TM gap above band 5 of a centred rectangular photonic crystal of round rods, with plane group c2mm

Light in the plane of an infinite crystal obeys −∇²E = (2πν)² εE, for the field perpendicular to the plane, where ν is 1 over the vacuum wavelength. The cell is spanned by perpendicular vectors of lengths 1 and 1.25, with the extra translation (1/2, 1/2). With centres in fractional coordinates, ε = 6 in discs of radius 0.07 centred at (0.15, 0.15), (0.15, 0.85), (0.35, 0.35) and (0.35, 0.65); ε = 6 in discs of radius 0.03 centred at (0, 0.35) and (0, 0.65); and ε = 1 elsewhere. Bound max ν₅(k) and min ν₆(k) over the Brillouin zone.

Bounds, including that on |k|, are rounded outwards (lower ones down, upper ones up). So are the percentages that bound gap/midgap, which come from the printed bounds on ν.

Wave vectors are listed in the reciprocal basis, so exp(2πi G·r) is periodic for integers G = (h, j) with h + j even, and |G|² = h² + 0.64j². The discs fill f = 8×π×0.07²/1.25 ≈ 0.09852 and 4×π×0.03²/1.25 ≈ 0.009048 of the cell. So ε has mean 1.538 and Fourier coefficients 5 × Σ f F S, where F = 2J₁(x)/x at x = 2π|G| × radius, and S is the mean of exp(−2πi G·r) over the centres. These are the first few, with each entry calculated from unrounded values:

G | G² | x | F | S | coefficient
(1, 1) | 1.64 | 0.56, 0.24 | 0.961, 0.993 | 0.345, −0.588 | 0.137
(0, 2) | 2.56 | 0.70, 0.30 | 0.939, 0.989 | −0.309, −0.309 | −0.157
(2, 0) | 4 | 0.88, 0.38 | 0.906, 0.982 | −0.309, 1 | −0.094
(2, 2) | 6.56 | 1.13, 0.48 | 0.850, 0.971 | 0.095, −0.309 | 0.026
(1, 3) | 6.76 | 1.14, 0.49 | 0.845, 0.970 | −0.559, 0.951 | −0.191
(3, 1) | 9.64 | 1.37, 0.59 | 0.784, 0.958 | −0.559, −0.588 | −0.241
(0, 4) | 10.24 | 1.41, 0.60 | 0.772, 0.955 | −0.809, −0.809 | −0.343

Write [g] for a function's matrix in the kept plane waves. Ritz's method, with [ε], gives upper bounds. By Cauchy–Schwarz, multiplication by a positive g is at least the operator that is [1/g]⁻¹ on those waves and 0 on the rest. Apply that to g = c − ε, with a constant c > 6. The omitted waves then decouple and see ε = c. So replacing [ε] by c − [1/g]⁻¹ gives lower bounds, so long as each omitted wave has |k + G|² ≥ cν².

Symmetry and time reversal leave 1/4 of the zone, a quadrilateral with corners Γ = (0, 0), (0, 1), (41/50, 0) and (9/50, 1). There |k| ≤ 0.820, so c = (least omitted |G| − 0.820)²/1.49², rounded down, serves up to ν = 1.49. Where a coarse search puts the edges:

waves | next G² | c | ν₅ at about (0.410, 0) | ν₆ at (0, 1/4) | time
17 | 9.64 | 2.35 | ≤ 1.173, no lower bound | ≤ 1.271, no lower bound | 4 ms
41 | 23.04 | 7.13 | [0.973, 1.148] | [1.037, 1.260] | 8 ms
131 | 66.56 | 24.2 | [1.118, 1.132] | [1.231, 1.249] | 32 ms
349 | 179.84 | 71.4 | [1.1276, 1.1297] | [1.2429, 1.2455] | 0.3 s

With 349 waves, the symmetry points and corners have:

k | vacuum ν² | ν₅ | ν₆
Γ | 0, 41/25 (×4), 64/25 (×2) | [1.094, 1.096] | [1.252, 1.256]
(1/2, 1/2) | 0.41 (×2), 1.69 (×2), 2.41 (×2) | [1.115, 1.118] | [1.266, 1.270]
(0, 1) | 16/25 (×2), 1 (×2), 89/25 (×4) | [1.097, 1.100] | [1.393, 1.397]
(41/50, 0) | 0.67 (×3), 1.39, 3.23 (×2) | [1.089, 1.092] | [1.388, 1.393]

The quadratic form is convex in k. So on a triangle, the top Ritz value in the centre's five lowest states is greatest at a corner, and bounds ν₅ from above. Five triangles give ν₅ ≤ 1.2372:

corners | its ν there
Γ, (0, 1), (9/100, 1/2) | 1.2344, 1.1648, 1.0479
Γ, (41/100, 0), (1/2, 1/2) | 1.1730, 1.1610, 1.1588
Γ, (1/2, 1/2), (9/50, 1) | 1.2372, 1.1771, 1.1692
(9/100, 1/2), (0, 1), (9/50, 1) | 1.0763, 1.1118, 1.1027
(41/100, 0), (41/50, 0), (1/2, 1/2) | 1.1543, 1.1205, 1.1572

For ν₆, take the lower-bound form, replace it by its tangent in k at the centre, and add a large penalty, of rank five, on its own five lowest states there. The least eigenvalue is then at most ν₆², and concave in k, so it's least at a corner. Five triangles give ν₆ ≥ 1.1147, as the worst cell keeps the better bound that the same test gave on a larger cell, from which it was cut:

corners | its ν there | bound kept from a larger cell
Γ, (0, 1/2), (9/100, 1/2) | 1.1644, 1.2723, 1.2722 | –
Γ, (1/2, 1/2), (9/50, 1) | 1.0680, 1.2210, 1.3260 | 1.1147 on Γ, (41/50, 0), (9/50, 1)
Γ, (41/50, 0), (1/2, 1/2) | 1.1415, 1.3419, 1.2094 | –
(0, 1/2), (0, 1), (9/100, 1/2) | 1.2825, 1.3730, 1.2804 | –
(9/100, 1/2), (0, 1), (9/50, 1) | 1.2635, 1.3865, 1.3822 | –

Now bisect the worst cell repeatedly, each half keeping its parent's bound if that is better.

triangles | max ν₅ ≤ | min ν₆ ≥ | gap/midgap ≥ | time
2 + 2 | 1.3246 | 1.0245 | not proved | 0.2 s
5 + 5 | 1.2372 | 1.1147 | not proved | 0.6 s
20 + 20 | 1.1472 | 1.2311 | 7.0% | 2.4 s
80 + 80 | 1.1386 | 1.2417 | 8.6% | 9.4 s

So 1.1386 < ν < 1.2417 has no TM mode. Conversely ν₅ ≥ 1.1365 at about (0.320, 0) and ν₆ ≤ 1.2449 at (0, 3/16), which encloses both edges and limits the ratio to 9.2%. Before rounding, the cutoff's uncertainty in those two levels makes up 90% of the enclosures' combined width. Those two Ritz states hold 55% and 32% of their electric energy where ε = 6.

TE modes fill this gap: band 4 runs from below 0.94 at (0, 1) to above 1.204 at (1/2, 1/2) and band 5 runs from below 1.189 at Γ to above 1.489 at (0, 1).

With 143 waves and other sizes:

radius | max ν₅ | min ν₆
0.055, 0.015 | [1.232, 1.249] | [1.341, 1.356]
0.065, 0.025 | [1.157, 1.175] | [1.266, 1.291]
0.075, 0.035 | [1.088, 1.106] | [1.177, 1.203]
0.085, 0.045 | [1.024, 1.040] | [1.088, 1.111]

Raising ε anywhere lowers every frequency, so 1.175 < ν < 1.177 stays free of TM modes even if each radius errs independently by up to 0.005.